Raising a lower bound with batches of operators: 5 electrons in 5 orbitals of CH₂=N···H···BeH with H1 1.14 Å from N and 1.68 Å from Be

The reacting complex CH₂=N···H···BeH, with H1 1.14 Å from N and 1.68 Å from Be, in a straight line. Bond lengths in Å: N–C 1.25. We keep 5 electrons in 5 localized ROHF/6-31G* orbitals of the doublet, and freeze the other 16. Filled in the mean field: 1 = σ(H1–N), 2 = π(N–C). Half filled: 3 = sp(N) − sp(Be). Empty: 4 = π*(N–C), 5 = σ*(N–H1–Be).

Let a_p and b_p remove an up and a down electron from orbital p, and E_pq = a_p†a_q + b_p†b_q. Then H = Σ h_pq E_pq + ½ Σ (pq|rs) (E_pq E_rs − δ_qr E_ps) is defined by these rounded integrals, with h_pq = h_qp and (pq|rs) = (qp|rs) = (rs|pq). Any others are set to zero. That can drop small repulsion integrals. With that and the rounding, this H is only a model of the active space. Energies are in millihartree.
h11 = −2531, h22 = −2003, h33 = −1486, h44 = −1651, h55 = −1460, h13 = −220, h15 = −36, h24 = −304, h35 = −325
(11|11) = 664, (11|22) = 412, (11|33) = 378, (11|44) = 408, (11|55) = 628, (22|22) = 503, (22|33) = 256, (22|44) = 505, (22|55) = 376, (33|33) = 391, (33|44) = 252, (33|55) = 390, (44|44) = 541, (44|55) = 374, (55|55) = 654
(12|12) = 18, (13|13) = 72, (14|14) = 18, (15|15) = 151, (23|23) = 4, (24|24) = 151, (25|25) = 10, (34|34) = 5, (35|35) = 64, (45|45) = 12
(11|13) = 83, (11|15) = −36, (11|24) = 117, (11|35) = 107, (22|13) = 86, (22|15) = 64, (22|24) = 41, (22|35) = 88, (33|13) = −26, (33|15) = −18, (33|24) = 47, (33|35) = −9, (44|13) = 88, (44|15) = 70, (44|24) = 18, (44|35) = 91, (55|13) = 46, (55|15) = −82, (55|24) = 108, (55|35) = 89
(12|14) = 17, (12|23) = 8, (12|25) = 11, (12|34) = 8, (12|45) = 12, (13|15) = 59, (13|24) = 38, (13|35) = 53, (14|23) = 7, (14|25) = 11, (14|34) = 8, (14|45) = 13, (15|24) = 36, (15|35) = 24, (23|25) = 6, (23|34) = 4, (23|45) = 6, (24|35) = 39, (25|34) = 6, (25|45) = 11, (34|45) = 7

E₀ is the lowest energy of this finite-basis H for N↑ = 3 up and N↓ = 2 down electrons. Write u_p = a_p†a_p and d_p = b_p†b_p for the occupations. ⟨H⟩ is linear in the moments, the expectation values of normal-ordered products, which make up the reduced density matrices (RDMs). As H is real, we can take the state to be real, so that a product and its adjoint have the same moment. Minimizing ⟨H⟩ over all values of the moments that meet a chosen set of necessary conditions is a semidefinite program, and gives a lower bound (the variational 2-RDM method, or bootstrap).

The N-representability conditions that we impose are:
- Sum rules: ⟨(N↑ − 3)X⟩ = ⟨(N↓ − 2)X⟩ = 0, where X is 1, a_p†a_q or b_p†b_q.
- Box bounds: a product of occupations has a moment between 0 and 1, and any other moment is within ±0.5.
- ⟨A†A⟩ ≥ 0 for each single operator A that is a product of one or two creators or annihilators.
- The square O†O has ⟨O†O⟩ ≥ 0 for every real combination O of the operators in a chosen basis, so that their moment matrix ⟨A†B⟩ is positive semidefinite. It has a block for each way of changing N↑ and N↓: a†a (with b†b and 1), a†b, b†a, aa, ba, bb, a†a†, a†b†, b†b†, a, b, a† and b†. Complete blocks give the P (pair), Q (hole pair) and G (particle–hole) conditions.

This H is small enough to diagonalize, so we do that first. To make a trial state, we take the main kets of the exact lowest state, and optimize and round their amplitudes. This trial state, which we don't normalize, gives an upper bound. In its kets, pq creates the singlet pair a_p†b_q† + a_q†b_p†, pp creates a_p†b_p†, and a lone p creates a_p†.
ψ = 200|11 22 3⟩ − 39|11 44 3⟩ − 15|22 55 3⟩ + 11|22 35 1⟩ + 8|22 33 5⟩ + 5|15 22 3⟩ + 4|11 34 2⟩ + 4|22 33 1⟩ − 3|11 24 5⟩ − 3|12 33 4⟩ + 3|12 45 3⟩ + 3|24 33 1⟩ + 3|44 55 3⟩ + 2|11 45 2⟩ − 2|22 44 3⟩ + 2|22 55 1⟩ − 2|33 44 5⟩ − 2|35 44 1⟩ − |15 24 3⟩
Its energy is U ≈ −6636.711, and its correlation energy, counted from its first ket, is 54. The orbitals hold 1.98, 1.92, 1.00, 0.08 and 0.02 electrons. By the gap we mean U minus the lower bound, and by a gain or loss a rise or fall of the lower bound. We also solve with complete blocks beforehand, and use that bound and E₀ to judge our progress and decide when to stop.

We start with these operators in the basis:
Complete blocks: a†a, a†b, b†a
The bound is then −6642.91.

For a large molecule, one solve for each operator is too slow, so here we add batches of up to 6. A candidate is an operator or small group that would give its block a negative eigenvalue at the minimizer, and its square is that of the lowest eigenvector. In each round we shortlist up to 80 candidates, by cheap estimates that use ψ. Choices are made before rounding, and ties or very near ties are broken arbitrarily. Gains, losses and computed bounds follow from the rounded gaps, so a very small gain or loss shows as zero. Moments, matrix entries, weights and other diagnostics are each rounded from unrounded values, so they can disagree in the last digits, or show as zero when small. Numbers are computed in floating point unless they are called proved. Proved bounds are rounded outwards, and the windows between them come from the printed numbers, as do percentages. By the minimizer we mean the optimal moments, taken near their analytic centre if they aren't unique.

If a square averages to −v at the minimizer, forcing it up to zero should raise the bound by about kv²/2, where k is its stiffness. A new operator often gains more than that, since it allows other squares too. One extra solve gives the stiffness of every square: 1/k = gᵀ(∇²Φ)⁻¹g, where g is the gradient of that average with respect to the independent moments, and Φ = −μ Σ log det is the interior-point solver's barrier, summed over the blocks and scalar inequalities, at the central path's point with μ = gap/200.

Candidates can overlap, if they push the minimizer the same way. With C_ij = g_iᵀ(∇²Φ)⁻¹g_j, the overlap of two is C_ij/√(C_ii C_jj), and a batch's joint estimate is the maximum of w·v − wᵀCw/2 over weights w ≥ 0. We fill batches in several ways: by violation per operator, by estimate per operator, by whatever adds most to the joint estimate per operator, and by estimate within each of the two most promising blocks, if that gives a full batch that is new. We then solve again for each batch and keep the best. The gains of single candidates and pairs are shown only for comparison, and the pairs are mostly those with the lowest and highest overlaps.

The dual solution is a certificate: it writes ⟨H⟩ as the bound plus nonnegative terms, such as weighted squares. A term's slack is its value in ψ, so the slacks add up to the gap and show where the bound, or ψ, falls short. In a tight certificate, an operator's square can therefore have a large weight only if the operator nearly annihilates ψ. A certificate's split into squares isn't unique, so squares that we quote in different places can come from different splits.

Round 1. The gap is 6.20.
Terms with most slack, taking at most one from each block: the square of a4†a5 + 0.91 b4†b5 + 0.79 a1†a2 + 0.66 a2†a5 + … with weight 60 has 1.6; the square of a1†b4 + 0.7 a2†b5 + 0.61 a4†b5 + 0.44 a3†b4 + … with weight 41 has 0.6.
The candidates in any of the batches:
add | lowest eigenvector of the enlarged matrix | eigenvalue −v | eigenvector's square in ψ | k | kv²/2 | gain
b4a2, b1a5 | 0.8 b1a5 + 0.6 b4a2 | −0.0023 | 0.0017 | 25000 | 0.07 | 0.13
b2a4, b1a5 | 0.8 b1a5 + 0.5 b2a4 | −0.0019 | 0.0016 | 22000 | 0.04 | 0.08
a1†b1†, a2†b2†, a4†b4†, a5†b5† | 0.7 a1†b1† + 0.7 a2†b2† + 0.2 a4†b4† + 0.1 a5†b5† | −0.022 | 0.0059 | 3300 | 0.80 | 0.91
a2†b4†, a3†b3† | 0.8 a3†b3† + 0.6 a2†b4† | −0.0015 | 0.0012 | 33000 | 0.04 | 0.03
Some pairs of them:
one | other | overlap | gain from both
b4a2, b1a5 | a2†b4†, a3†b3† | 0.02 | 0.14
b2a4, b1a5 | a1†b1†, a2†b2†, a4†b4†, a5†b5† | −0.14 | 1.04
b2a4, b1a5 | a2†b4†, a3†b3† | 0.19 | 0.09
The batches:
filled by | candidates | sum of estimates | joint estimate | gain
most violated | a1†b1†, a2†b2†, a4†b4†, a5†b5†; b4a2, b1a5 | 0.87 | 0.88 | 1.08
highest estimates | a1†b1†, a2†b2†, a4†b4†, a5†b5†; b4a2, b1a5 | 0.87 | 0.88 | 1.08
best joint estimate | a1†b1†, a2†b2†, a4†b4†, a5†b5†; b2a4, b1a5 | 0.84 | 0.88 | 1.04
block a†b† only | a1†b1†, a2†b2†, a4†b4†, a5†b5†; a2†b4†, a3†b3† | 0.84 | 0.82 | 1.09
We keep a1†b1†, a2†b2†, a2†b4†, a3†b3†, a4†b4† and a5†b5†. To see why a1†b1† and a5†b5† go together, note that a1†b1†|22 55 3⟩ = a5†b5†|11 22 3⟩. These kets have amplitudes −15 and 200 in ψ, so they cancel in a1†b1† + 0.075 a5†b5†. Its square averages to 0.0017 in ψ, against 0.0072 for a1†b1† alone. The new certificate has a5†b5† in the square of a2†b2† + 0.72 a1†b1† + 0.24 a4†b4† + 0.09 a5†b5† + …, with weight 66, and its cross terms with a5†b5† supply 12 of the coefficient 20 of ⟨a2†b2†b5a5⟩ in ⟨H⟩.

Round 2. The gap is 5.11.
The off-diagonal moments that lower the minimizer's energy most, relative to ψ, are ⟨a2†a4⟩ = 0.011 (0.005 in ψ; coefficient −608 in ⟨H⟩, counting every term with this moment), ⟨a1†b1†b5a5⟩ = −0.085 (−0.074 in ψ; coefficient 302 in ⟨H⟩), ⟨a3†a5⟩ = 0.006 (0.002 in ψ; coefficient −650 in ⟨H⟩) and ⟨a1†b1†b4a4⟩ = −0.05 (−0.01 in ψ; coefficient 36 in ⟨H⟩).
The candidates in any of the batches:
add | eigenvector | −v | in ψ | k | kv²/2 | gain
b1a1, b2a2, b4a4 | b4a4 + 0.2 b2a2 + 0.05 b1a1 | −0.0025 | 0.0014 | 41000 | 0.13 | 0.26
b2a2, b4a4, b3a5 | 0.8 b4a4 + 0.5 b3a5 + 0.2 b2a2 | −0.0048 | 0.0024 | 4400 | 0.05 | 0.10
a1†a5†, a2†a4† | 0.8 a2†a4† + 0.7 a1†a5† | −0.0023 | 0.00021 | 42000 | 0.11 | 0.17
a1†b5† | 0.6 a3†b3† + 0.6 a2†b4† + 0.5 a1†b5† − 0.2 a2†b2† + … | −0.00078 | 0.0010 | 110000 | 0.03 | 0.09
a3†b1† | 0.8 a2†b2† + 0.6 a3†b1† + 0.2 a2†b4† + 0.2 a4†b4† + … | −0.0043 | 0.0016 | 4700 | 0.04 | 0.09
a3†b1†, a5†b3† | 0.7 a2†b2† + 0.6 a3†b1† + 0.3 a1†b1† + 0.2 a4†b4† + … | −0.010 | 0.0031 | 3700 | 0.19 | 0.49
a3†b5† | 0.7 a3†b3† + 0.5 a2†b4† − 0.4 a2†b2† + 0.3 a3†b5† + … | −0.00079 | 0.0010 | 80000 | 0.02 | 0.07
a4†b2† | 0.7 a4†b2† + 0.7 a1†b1† − 0.1 a2†b4† + 0.06 a5†b5† + … | −0.0047 | 0.0021 | 6500 | 0.07 | 0.14
a5†b1† | 0.6 a5†b1† + 0.5 a2†b4† + 0.4 a1†b1† + 0.4 a2†b2† + … | −0.0014 | 0.0016 | 28000 | 0.03 | 0.08
a5†b3† | 0.7 a1†b1† + 0.7 a2†b2† + 0.2 a4†b4† + 0.06 a5†b3† + … | −0.0032 | 0.0026 | 52000 | 0.27 | 0.34
Some pairs of them:
one | other | overlap | gain from both
b1a1, b2a2, b4a4 | a3†b1† | −0.20 | 0.36
b2a2, b4a4, b3a5 | a3†b5† | −0.04 | 0.17
b2a2, b4a4, b3a5 | a5†b3† | 0.53 | 0.40
a1†b5† | a3†b5† | 0.50 | 0.10
The batches:
filled by | candidates | sum of estimates | joint estimate | gain
most violated | a3†b1†, a5†b3†; a4†b2†; b2a2, b4a4, b3a5 | 0.31 | 0.30 | 0.79
highest estimates | a5†b3†; a4†b2†; a1†a5†, a2†a4†; a3†b1†; a1†b5† | 0.52 | 0.52 | 0.77
best joint estimate | a5†b3†; a4†b2†; a3†b1†; b1a1, b2a2, b4a4 | 0.51 | 0.56 | 0.90
block a†b† only | a5†b3†; a4†b2†; a3†b1†; a1†b5†; a5†b1†; a3†b5† | 0.46 | 0.47 | 0.89
We keep b1a1, b2a2, b4a4, a3†b1†, a4†b2† and a5†b3†. The new certificate has b1a1 in the square of b4a4 + 0.2 b2a2 + 0.03 b1a1, with weight 137, and its cross terms with b1a1 supply 8.1 of the coefficient 36 of ⟨a1†b1†b4a4⟩ in ⟨H⟩.

Round 3. The gap is 4.21.
Terms with most slack: the square of b1†b2 + 0.83 a1†a2 + 0.56 a3†a2 + 0.43 a4†a5 + … with weight 55 has 1.0; the square of a2†b2† + 0.98 a1†b1† + 0.49 a4†b2† + 0.27 a3†b3† + … with weight 77 has 0.25.
The candidates in any of the batches:
add | eigenvector | −v | in ψ | k | kv²/2 | gain
b5a1 | 0.7 b4a4 + 0.7 b5a1 + 0.1 b2a2 + 0.04 b1a1 | −0.00064 | 0.00053 | 30000 | 0.01 | 0.01
b1a3 | b4a4 + 0.2 b2a2 + 0.03 b1a1 + 0.03 b1a3 | −0.00066 | 0.0011 | 210000 | 0.05 | 0.07
b5a3 | b4a4 + 0.2 b2a2 − 0.2 b5a3 + 0.03 b1a1 | −0.00021 | 0.00068 | 200000 | <0.01 | 0.01
b1a5 | b1a5 + 0.3 b4a4 + 0.05 b2a2 + … | −0.00040 | 0.0012 | 98000 | 0.01 | 0.02
b3a5 | 0.9 b4a4 + 0.4 b3a5 + 0.2 b2a2 + 0.04 b1a1 | −0.0016 | 0.0010 | 6300 | 0.01 | 0.02
b5a5 | 0.7 b5a5 + 0.7 b4a4 + 0.2 b2a2 + 0.08 b1a1 | −0.0047 | 0.0010 | 5200 | 0.06 | 0.11
b5b1, b4b2 | 0.7 b5b1 + 0.7 b4b2 | −0.0017 | 0.00017 | 40000 | 0.06 | 0.11
a3†b5† | 0.8 a3†b3† + 0.5 a2†b4† + 0.3 a3†b5† + 0.2 a4†b2† + … | −0.00085 | 0.0013 | 61000 | 0.02 | 0.06
a5†b1† | 0.7 a5†b1† + 0.7 a4†b2† − 0.1 a3†b3† − 0.1 a2†b2† + … | −0.0029 | 0.0011 | 16000 | 0.07 | 0.11
Some pairs of them:
one | other | overlap | gain from both
b1a3 | b5a3 | 0.43 | 0.07
b1a3 | b5b1, b4b2 | 0.28 | 0.15
b5a3 | a5†b1† | 0.02 | 0.12
b3a5 | a5†b1† | −0.40 | 0.20
The batches:
filled by | candidates | sum of estimates | joint estimate | gain
most violated | b5a5; a5†b1†; b3a5; a3†b5†; b5b1, b4b2 | 0.22 | 0.38 | 0.67
highest estimates | a5†b1†; b5a5; b1a3; b5b1, b4b2; a3†b5† | 0.26 | 0.33 | 0.61
best joint estimate | a5†b1†; b5a5; b5b1, b4b2; b3a5; b5a1 | 0.21 | 0.39 | 0.63
block ba only | b5a5; b1a3; b1a5; b3a5; b5a1; b5a3 | 0.14 | 0.13 | 0.41
We keep b3a5, b5a5, b5b1, b4b2, a3†b5† and a5†b1†. Note that b5a5|22 55 3⟩ = b1a1|11 22 3⟩. These kets have amplitudes −15 and 200 in ψ, so they cancel in b5a5 + 0.075 b1a1. Its square averages to 0.00010 in ψ, against 0.0056 for b5a5 alone. The new certificate has b5a5 in the square of b5a5 + 0.16 b4a4 − 0.16 b3a5 + 0.08 b1a1 + 0.04 b2a2, with weight 167, and its cross terms with b5a5 supply 13 of the coefficient 20 of ⟨a2†b2†b5a5⟩ in ⟨H⟩.

Round 4. The gap is 3.54.
The candidates in any of the batches:
add | eigenvector | −v | in ψ | k | kv²/2 | gain
b3a1 | 0.9 b4a4 + 0.2 b3a1 + 0.2 b2a2 + 0.1 b3a5 + … | −0.00024 | 0.00057 | 160000 | <0.01 | 0.02
b5a1 | 0.7 b4a4 + 0.7 b5a1 + 0.1 b2a2 + 0.08 b3a5 + … | −0.0010 | 0.00047 | 39000 | 0.02 | 0.03
b4a2 | 0.8 b5a5 + 0.6 b4a2 − 0.08 b4a4 + 0.06 b1a1 + … | −0.0032 | 0.00062 | 7500 | 0.04 | 0.04
b1a3 | 0.8 b4a4 + 0.6 b3a5 + 0.2 b2a2 + 0.05 b1a3 + … | −0.0018 | 0.00064 | 37000 | 0.06 | 0.10
b2a4 | 0.8 b5a5 + 0.6 b2a4 − 0.1 b4a4 + 0.07 b3a5 + … | −0.0032 | 0.00075 | 4200 | 0.02 | 0.03
b1a5 | 0.9 b1a5 + 0.4 b4a4 − 0.2 b5a5 + 0.09 b2a2 + … | −0.00068 | 0.0010 | 53000 | 0.01 | 0.05
b3b1 | 0.8 b4b2 + 0.5 b3b1 − 0.2 b5b1 | −0.0013 | 0.00023 | 22000 | 0.02 | 0.06
b5b3 | 0.8 b4b2 + 0.6 b5b3 + … | −0.00088 | 0.00020 | 4400 | <0.01 | 0.01
a1†a5†, a2†a4† | 0.8 a2†a4† + 0.7 a1†a5† | −0.0016 | 0.00020 | 49000 | 0.06 | 0.09
a1†b3†, a1†b5† | 0.6 a1†b5† + 0.5 a2†b4† + 0.5 a1†b3† + 0.2 a3†b5† + … | −0.0019 | 0.0012 | 39000 | 0.07 | 0.16
Some pairs of them:
one | other | overlap | gain from both
b3a1 | b5a1 | 0.57 | 0.03
b5a1 | a1†b3†, a1†b5† | −0.26 | 0.18
b2a4 | b5b3 | 0.38 | 0.03
The batches:
filled by | candidates | sum of estimates | joint estimate | gain
most violated | b4a2; b2a4; b1a3; b3b1; b5a1; b5b3 | 0.16 | 0.16 | 0.32
highest estimates | b1a3; b4a2; a1†b3†, a1†b5†; a1†a5†, a2†a4† | 0.23 | 0.23 | 0.35
best joint estimate | b1a3; b4a2; a1†b3†, a1†b5†; b5a1; b3b1 | 0.21 | 0.24 | 0.40
block ba only | b1a3; b4a2; b2a4; b5a1; b1a5; b3a1 | 0.15 | 0.14 | 0.35
We keep b5a1, b4a2, b1a3, b3b1, a1†b3† and a1†b5†. Note that b3a5|22 35 1⟩ = −b1a3|11 22 3⟩. These kets have amplitudes 11 and 200 in ψ, so they cancel in b3a5 + 0.055 b1a3. Its square averages to 0.0016 in ψ, against 0.0046 for b3a5 alone. The new certificate has b1a3 in the square of b4a4 + 0.55 b3a5 + 0.34 b5a1 + 0.04 b1a3 + …, with weight 71, and its cross terms with b1a3 supply 6.2 of the coefficient 16 of ⟨a3†b1†b4a4⟩ in ⟨H⟩.

With 24 operators added, the bound is −6639.85 and the gap is 3.14. We stop here, because little is left to gain in this way.

To judge what completing one block would gain, we can add up kv²/2 over the negative eigenvectors that it would have at the last minimizer:
block | lowest eigenvalue | Σ kv²/2 | gain
aa | 0 | 0 | 0.00
ba | −0.0032 | 0.10 | 0.30
bb | −0.00072 | <0.01 | 0.00
a†a† | −0.0018 | 0.04 | 0.12
a†b† | −0.00090 | 0.01 | 0.01
b†b† | 0.0017 | 0 | 0.00
Completing every block, which gives all of P, Q and G, would leave a gap of 2.681. Adding the T1 and T2 conditions as well, ⟨O†O + OO†⟩ ≥ 0 for every cubic O, would leave 0.321.

The sum-of-squares certificate for the conditions that we chose, rounded to rational numbers and verified in exact arithmetic, proves E₀ ≥ −6639.86. These are some of its main squares:
weight | operator | slack
500 | b1†b5 + 0.34 a1†a5 + 0.17 u4 − 0.16 + … | 0.16
402 | a1†a5 + 0.22 a3†a5 + 0.14 b1†b3 − 0.26 + … | 0.08
343 | u1 + 0.68 u5 + 0.52 d5 − 1.85 + … | 0.26
270 | a2†a4 + 0.63 b2†b4 − 0.27 u2 + 0.35 + … | 0.29
146 | a3†a5 + 0.7 b1†b3 + 0.48 d4 − 1.17 + … | 0.11
121 | b4a4 + 0.24 b3a5 + 0.2 b2a2 + 0.17 b5a1 + … | 0.05
Since b1†b5 takes an electron from the nearly empty σ*(N–H1–Be), it nearly annihilates ψ, and its square averages to only 0.0070 there.

With the trial state, we have proved −6639.86 ≤ E₀ ≤ −6636.71, a window of 3.15, or 5.8% of ψ's correlation energy. Our earlier diagonalization gave E₀ ≈ −6637.01, so the lower bound is off by 2.85 and the upper by 0.30.